The order of the low levels of LiH₄⁵⁺ (line, R = 1.5 bohr)

Two electrons move in the continuum around fixed nuclei: H(1), H(2), Li, H(3) and H(4) lie on a line in that order, with spacing R, where R = 1.5. In atomic units Ĥ = h₁ + h₂ + 1/r₁₂, with h = −∇²/2 − 1/r_H(1) − 1/r_H(2) − 3/r_Li − 1/r_H(3) − 1/r_H(4). Energies omit the nuclear repulsion, 2·1/1.5 + 2·3/1.5 + 1/3 + 2·3/3 + 2·1/4.5 + 1/6 ≈ 8.278. The point group is D∞h, of whose rotations about the z axis only multiples of 45° are used to sort the states. Levels are numbered 1¹Σg⁺, 2¹Σg⁺, … in each sector. How much of their order can be proved?

Bounds are rounded outwards (lower ones down, upper ones up). Gaps come from the printed numbers.

The states of h below −1.26 are counted by the eigenvalues above 1 of its Birman–Schwinger kernel. Expanding that in 1925 Sturmians, with a bound on the rest, shows that eigenvalue number 24 is at most 0.987, so there are only 23: 5×σg + 4×σu + 3×πu + 2×πg + δg + δu. Gaussian orbitals |i⟩ approximate those, and 3×σg + πu + 2×σu + πg more allow for correlation. Bounds on their residuals prove h ≥ Σ eᵢ|i⟩⟨i| − 1.26(1 − P), where P projects on all 32. These are the main ones used below, with their radius about the centre of charge, their mean inverse distance from each kind of centre (which shows where they sit) and their e:

orbital | √⟨r²⟩ | ⟨1/r_H(1)⟩ | ⟨1/r_H(2)⟩ | ⟨1/r_Li⟩ | e
1σg | 0.580 | 0.33 | 0.67 | 3.00 | −6.506
1σu | 1.62 | 0.41 | 0.90 | 0.78 | −3.512
2σg | 1.90 | 0.45 | 0.84 | 0.80 | −3.229
1πu | 1.51 | 0.32 | 0.56 | 0.87 | −2.826
2σu | 2.8 | 0.67 | 0.51 | 0.52 | −2.352
3σg | 2.4 | 0.51 | 0.49 | 0.66 | −2.342
1πg | 2.4 | 0.36 | 0.51 | 0.50 | −2.031
4σg | 2.9 | 0.46 | 0.57 | 0.47 | −1.975

Without repulsion a configuration has its bare energy, the sum of its e. A state with an electron outside P is only known to lie above −6.506 − 1.26 = −7.766, a ceiling on every bound from these orbitals. Bazley's projection restores part of the repulsion: by Cauchy–Schwarz, 1/r₁₂ is at least the operator that is (Q r₁₂ Q)⁻¹ on a set Q of configurations and 0 elsewhere, so that replacement lowers every level. Here Q holds all 1024 products, and the true Ĥ in the same space gives upper bounds (54 s). Each gap is relative to the level's distance below the one-electron ion at −6.504.

level | leading configuration (uncertified) | its bare energy | lower | upper | gap
1¹Σg⁺ | (1σg)² 96% | −6.506 − 6.506 = −13.012 | −11.443 | −11.281 | 3.4%
1³Σu⁺ | 1σg 1σu 97% | −6.506 − 3.512 = −10.018 | −9.363 | −9.343 | 0.70%
1¹Σu⁺ | 1σg 1σu 94% | −6.506 − 3.512 = −10.018 | −9.309 | −9.275 | 1.2%
1³Σg⁺ | 1σg 2σg 97% | −6.506 − 3.229 = −9.735 | −9.162 | −9.147 | 0.57%
2¹Σg⁺ | 1σg 2σg 89% | −6.506 − 3.229 = −9.735 | −9.088 | −9.045 | 1.7%
1³Πu | 1σg 1πu 96% | −6.506 − 2.826 = −9.332 | −8.631 | −8.609 | 1.0%
1¹Πu | 1σg 1πu 92% | −6.506 − 2.826 = −9.332 | −8.568 | −8.528 | 2.0%
2³Σu⁺ | 1σg 2σu 94% | −6.506 − 2.352 = −8.858 | −8.410 | −8.393 | 0.90%
2¹Σu⁺ | 1σg 2σu 89% | −6.506 − 2.352 = −8.858 | −8.375 | −8.343 | 1.7%
2³Σg⁺ | 1σg 3σg 94% | −6.506 − 2.342 = −8.848 | −8.359 | −8.342 | 0.92%
3¹Σg⁺ | 1σg 3σg 86% | −6.506 − 2.342 = −8.848 | −8.297 | −8.245 | 3.0%
1³Πg | 1σg 1πg 96% | −6.506 − 2.031 = −8.537 | −8.075 | −8.065 | 0.64%
1¹Πg | 1σg 1πg 96% | −6.506 − 2.031 = −8.537 | −8.073 | −8.062 | 0.71%
3³Σg⁺ | 1σg 4σg 95% | −6.506 − 1.975 = −8.481 | −8.055 | −8.023 | 2.1%
4¹Σg⁺ | 1σg 4σg 96% | −6.506 − 1.975 = −8.481 | −8.051 | −8.009 | 2.8%

The same calculation puts every other level at −7.837 or above, so exactly 6·1 + 2·2 + 5·3 + 2·6 = 37 states lie lower, counting each level's spin and spatial degeneracy. The proved order is 1¹Σg⁺ < 1³Σu⁺ < 1¹Σu⁺ < 1³Σg⁺ < 2¹Σg⁺ < 1³Πu < 1¹Πu < 2³Σu⁺ < {2¹Σu⁺, 2³Σg⁺} < 3¹Σg⁺ < {1³Πg, 1¹Πg} < {3³Σg⁺, 4¹Σg⁺}, with overlapping enclosures in braces.

Separate Temple–Lehmann bounds with correlated Gaussians narrow 1¹Σg⁺ to [−11.2947269, −11.2947112], 1³Σu⁺ to [−9.3456702, −9.3456206] and 1¹Σu⁺ to [−9.2797720, −9.2796995].

Where one configuration makes up at least half of both a triplet and a singlet of the same symmetry, the best of these enclosures test Hund's rule. The means are those of the pure configuration in each spin:

configuration | levels | ⟨r₁₂⟩ | ⟨1/r₁₂⟩ | singlet − triplet | lower level
1σg 1σu | 1³Σu⁺, 1¹Σu⁺ | 1.66, 1.54 | 0.709, 0.823 | [0.0658486, 0.0659707] | triplet
1σg 2σg | 1³Σg⁺, 2¹Σg⁺ | 1.88, 1.84 | 0.613, 0.750 | [0.059, 0.117] | triplet
1σg 1πu | 1³Πu, 1¹Πu | 1.55, 1.44 | 0.767, 0.909 | [0.041, 0.103] | triplet
1σg 2σu | 2³Σu⁺, 2¹Σu⁺ | 2.68, 2.64 | 0.473, 0.534 | [0.018, 0.067] | triplet
1σg 3σg | 2³Σg⁺, 3¹Σg⁺ | 2.30, 2.29 | 0.525, 0.614 | [0.045, 0.114] | triplet
1σg 1πg | 1³Πg, 1¹Πg | 2.30, 2.29 | 0.500, 0.507 | [−0.008, 0.013] | undecided
1σg 4σg | 3³Σg⁺, 4¹Σg⁺ | 2.73, 2.72 | 0.451, 0.466 | [−0.028, 0.046] | undecided